Lattice gas on the hcp lattice, with a hard core, V₅ and V₆

The infinite hcp lattice consists of the integer points (x, y, z) with x − y ≡ 0 mod 3 for even z and x − y ≡ 1 mod 3 for odd z, with metric R² = x² + xy + y² + 2z². Each site has an occupation n = 0 or 1, and H = Σ V nᵢnⱼ, counting each pair once, with couplings labelled by symmetry class. No two particles may form a pair of class 1, 1′, 2, 3, 4 or 4′.

class | R² | example | pairs per site
1 | 3 | (0,0,0) to (1,1,0), Δz = 0 | 3
1′ | 3 | (0,0,0) to (1,0,1), Δz = ±1 | 3
2 | 6 | (0,0,0) to (0,2,1) | 3
3 | 8 | (0,0,0) to (0,0,2) | 1
4 | 9 | (0,0,0) to (2,1,1), Δz = ±1 | 6
4′ | 9 | (0,0,0) to (3,0,0), Δz = 0 | 3
5 | 11 | (0,0,0) to (1,1,2) | 6
6 | 12 | (0,0,0) to (2,2,0) | 3

Bound the least energy per site E₀ at each density θ from 0 to close packing, for (V₅, V₆) = (−5, 1), (4, −3), (8, 1) and (1, 1).

With spatial averages θ = ⟨n⟩ and P = ⟨nᵢnⱼ⟩, the energy per site is E = 6V₅P₅ + 3V₆P₆. An inequality that holds in every state of a small cluster can be averaged over all the cluster's symmetry images. That makes it a linear constraint on these moments in any configuration, periodic or not. Below, a, b, c, … are the values on a cluster's sites, in order, and brackets give the classes of their pairs. Coexisting domains of two structures attain the chord between their points (θ, E). Kanamori's method proves a chord to be E₀ by writing E minus the chord as a sum of nonnegative terms.

For (−5, 1), E = −30P₅ + 3P₆. A search of periodic cells suggests these structures, with moments (θ, P₅, P₆):
I: the empty lattice; (0, 0, 0); E = 0
II: particles only where 6x + 4y + 5z ≡ 0, 17 mod 20 (20-site cell, space group P-1); (1/10, 1/30, 1/30); E = −9/10
III: particles only at (1,0,1), with periods (1,1,2), (1,1,−2), (−2,4,0) (8-site cell, space group Fmm2); (1/8, 1/24, 1/8); E = −7/8

On the tetrahedron a (0,0,0), b (3,0,0), c (1,1,0), d (2,−1,2) [ab, ac, bc excluded; ad, bd, cd in class 5], the integer N = a+b+c−d has ⟨N⟩ = 2θ and ⟨N²⟩ = 4θ − 6P₅, so N(N−1) ≥ 0 gives L₁ = θ − 3P₅ ≥ 0.
On the 5-site cluster a (2,−1,0), b (0,0,0), c (3,0,0), d (2,2,0), e (1,1,2) [ab, ac, ad, bc, cd excluded; ae, be, ce, de in 5; bd in 6], N = a+b+c+d−e has ⟨N⟩ = 3θ and ⟨N²⟩ = 5θ − 8P₅ + 2P₆, so N(N−1) ≥ 0 gives L₂ = θ − 4P₅ + P₆ ≥ 0.
Chord I–II is exact, as E + 9θ = 6L₁ + 3L₂ ≥ 0.
On a (1,0,−1), b (2,1,−1), c (0,2,−1), d (2,−1,0), e (0,0,0), f (3,0,0), g (1,1,0), k (−1,2,0), l (2,2,0), m (0,3,0), o (1,0,1), p (2,1,1), r (0,2,1) [69 pairs excluded; ap, ar, bo, br, co, cp in 5; dm, el, fk in 6], N = a+b+c+d+e+f+g+k+l+m+o+p+r has ⟨N⟩ = 13θ and ⟨N²⟩ = 13θ + 12P₅ + 6P₆, so (N−1)(N−2) ≥ 0 gives L₃ = 1 − 13θ + 6P₅ + 3P₆ ≥ 0.
Chord II–III is exact, as E − (θ − 1) = 12L₁ + L₃ ≥ 0.
On (0,0,0), (2,2,0) [in class 6], L₄ = ⟨a(1−b)⟩ = θ − P₆ ≥ 0.
Also 1/8 − θ = (1/4)L₁ + (1/8)L₃ + (3/8)L₄, so III is close-packed.

So at chemical potential μ the ground state has θ = 1/10 for −9 < μ < 1. A linear program at fixed θ also bounds E₀, starting from the range that the one-site moment leaves each term alone (Fréchet's inequalities). The table gives its bound at the θ of II and III as larger clusters are admitted, and the worst gap there, relative to |E| = 9/10 of II.

θ | 1/10 | 1/8 | gap
each term alone (Fréchet) | −3 | −15/4 | 319%
plus L on ≤ 4 sites | −1 | −5/4 | 42%
plus L on ≤ 5 sites | −9/10 | −9/8 | 28%
plus L on ≤ 13 sites | −9/10 | −7/8 | 0

For (4, −3), E = 24P₅ − 9P₆. The candidates are:
I: θ = 0, E = 0
IV: particles only at (0,0,0), (1,3,3), with periods (2,2,0), (−2,4,0), (0,0,6) (24-site cell, space group Cmcm); (1/12, 0, 1/12); E = −3/4
III: θ = 1/8, E = −1/8

Chord I–IV is exact, as E + 9θ = 9L₄ + 24P₅ ≥ 0.
On (0,0,0), (2,2,0), (0,3,2) [bc in 5; ab in 6; ac in a further class 8, with R² = 17], (b+c−a)(b+c−a−1) ≥ 0 gives θ + P₅ − P₆ − P₈ ≥ 0. On a (2,−1,0), b (0,0,0), c (1,1,0), d (−1,2,0), e (0,−1,1), f (1,0,1), g (−1,1,1), k (2,1,1), l (0,2,1), m (2,−1,2), o (0,0,2), p (1,1,2), r (−1,2,2) [65 pairs excluded; ao, ap, bm, bp, br, cm, co, cr, do, dp in 5; ek in 6; ar, dm in 8], N = a+b+c+d+e+f+g+k+l+m+o+p+r has ⟨N⟩ = 13θ and ⟨N²⟩ = 13θ + 20P₅ + 2P₆ + 4P₈, so (N−1)(N−2) ≥ 0 gives 1 − 13θ + 10P₅ + P₆ + 2P₈ ≥ 0. Adding these two with weights 2 and 1 cancels P₈ and leaves L₅ = 1 − 11θ + 12P₅ − P₆ ≥ 0.
Chord IV–III is exact, as E − (15θ − 2) = 7L₄ + 2L₅ ≥ 0.
So θ = 1/12 for −9 < μ < 15.

For (8, 1), E = 48P₅ + 3P₆. The candidates are:
I: θ = 0, E = 0
V: particles only at (0,0,0), (2,1,5), with periods (3,0,−2), (0,3,2), (6,−6,2) (30-site cell, space group C2/m); (1/15, 0, 0); E = 0
IV: θ = 1/12, E = 1/4
III: θ = 1/8, E = 19/8

Chord I–V is exact, as E = 48P₅ + 3P₆ ≥ 0.
On a (2,−1,0), b (0,0,0), c (3,0,0), d (−2,1,0), e (1,1,0), f (−1,2,0), g (0,3,0), k (2,−2,1), l (0,−1,1), m (3,−1,1), o (1,0,1), p (−1,1,1), r (2,1,1), s (0,2,1), t (2,−1,2), u (0,0,2), v (3,0,2), w (−2,1,2), β (1,1,2), γ (−1,2,2), ζ (0,3,2), add these lines, whose means follow the arrows:
  −k − 2(a + b + e + f + l + o + p + r + s + t + u + β + γ) → −27θ
  2(au + av + aβ + bt + bβ + bγ + ct + et + eu + eγ + fu + fβ + fζ + gγ) + dγ + fw → 30P₅
  2lr + ks → 3P₆
  2(cl + lv) + fk + kγ − (dk + kw) − 2(gm + mζ) → 0, in a further class 7, with R² = 15
  2(aγ + ft) − 2(cζ + gv) → 0, in class 8
Over 189 allowed states the least sum is −2, so L₆ = 2 − 27θ + 30P₅ + 3P₆ ≥ 0.
On a (0,0,0), b (3,0,0), c (1,1,0), d (−1,2,0), e (2,2,0), f (0,3,0), g (1,4,0), k (1,0,1), l (4,0,1), m (−1,1,1), o (2,1,1), p (0,2,1), r (3,2,1), s (−2,3,1), t (1,3,1), u (−1,4,1), v (0,0,2), w (3,0,2), β (1,1,2), γ (−1,2,2), ζ (2,2,2), η (0,3,2), κ (1,4,2), add:
  −(c + d + e + f + k + o + p + r + t + u + β + γ + ζ + η) → −14θ
  aγ + bζ + cγ + cζ + cη + dv + dβ + dη + ew + eβ + eη + eκ + fβ + fγ + fζ + gζ → 16P₅
  kr + ku + ru → 3P₆
  au + fl + lη + uv − (bm + gs + mw + sκ) → 0, in class 7
  dζ + eγ − (aw + bv) → 0, in class 8
  dr + rγ − (al + lv) → 0, in a further class 9, with R² = 18
Over 246 allowed states the least sum is −1, so L₇ = 1 − 14θ + 16P₅ + 3P₆ ≥ 0.
Chord V–IV is not proved: E − (15θ − 14/13) = (1/13)L₆ + (12/13)L₇ + (402/13)P₅ ≥ 0 falls 1/13 short, at moments (1/13, 0, 1/39) for which no structure was found.
On a (1,0,−1), b (−1,1,−1), c (2,1,−1), d (0,2,−1), e (2,−1,0), f (0,0,0), g (3,0,0), k (1,1,0), l (−1,2,0), m (2,2,0), o (0,3,0), p (3,−1,1), r (1,0,1), s (−1,1,1), t (2,1,1), u (0,2,1), v (1,3,1), add:
  p + v − 2(a + b + c + d + e + f + g + k + l + m + o + r + t + u) → −26θ
  3(as + ds) + 2(at + au + br + bu + cr + cu + dr + dt) + cp + cv → 24P₅
  2(eo + fm + gl) − 2(ps + sv) → 2P₆
  2(bg + bm) − (ev + fv + lp + op) → 0, in class 7
  2bt − (av + dp) → 0, in class 8
Over 66 allowed states the least sum is −2, so L₈ = 1 − 13θ + 12P₅ + P₆ ≥ 0.
Chord IV–III is exact, as E − (51θ − 4) = (1/2)L₅ + (7/2)L₈ ≥ 0.

For (1, 1), E = 6P₅ + 3P₆. The candidates are:
I: θ = 0, E = 0
V: θ = 1/15, E = 0
VI: particles only at (0,0,0), (0,5,1), with periods (1,1,2), (3,0,−2), (5,−7,2) (24-site cell, space group P-1); (1/12, 1/72, 0); E = 1/12
III: θ = 1/8, E = 5/8

Chord I–V is exact, as E = 6P₅ + 3P₆ ≥ 0.
Chord V–VI is not proved: E − (5θ − 5/14) = (5/14)L₇ + (2/7)P₅ + (27/14)P₆ ≥ 0 falls 1/42 short, at moments (1/14, 0, 0) for which no structure was found.
Chord VI–III is exact, as E − (13θ − 1) = L₃ ≥ 0.

The searches whose results were kept took 2 s.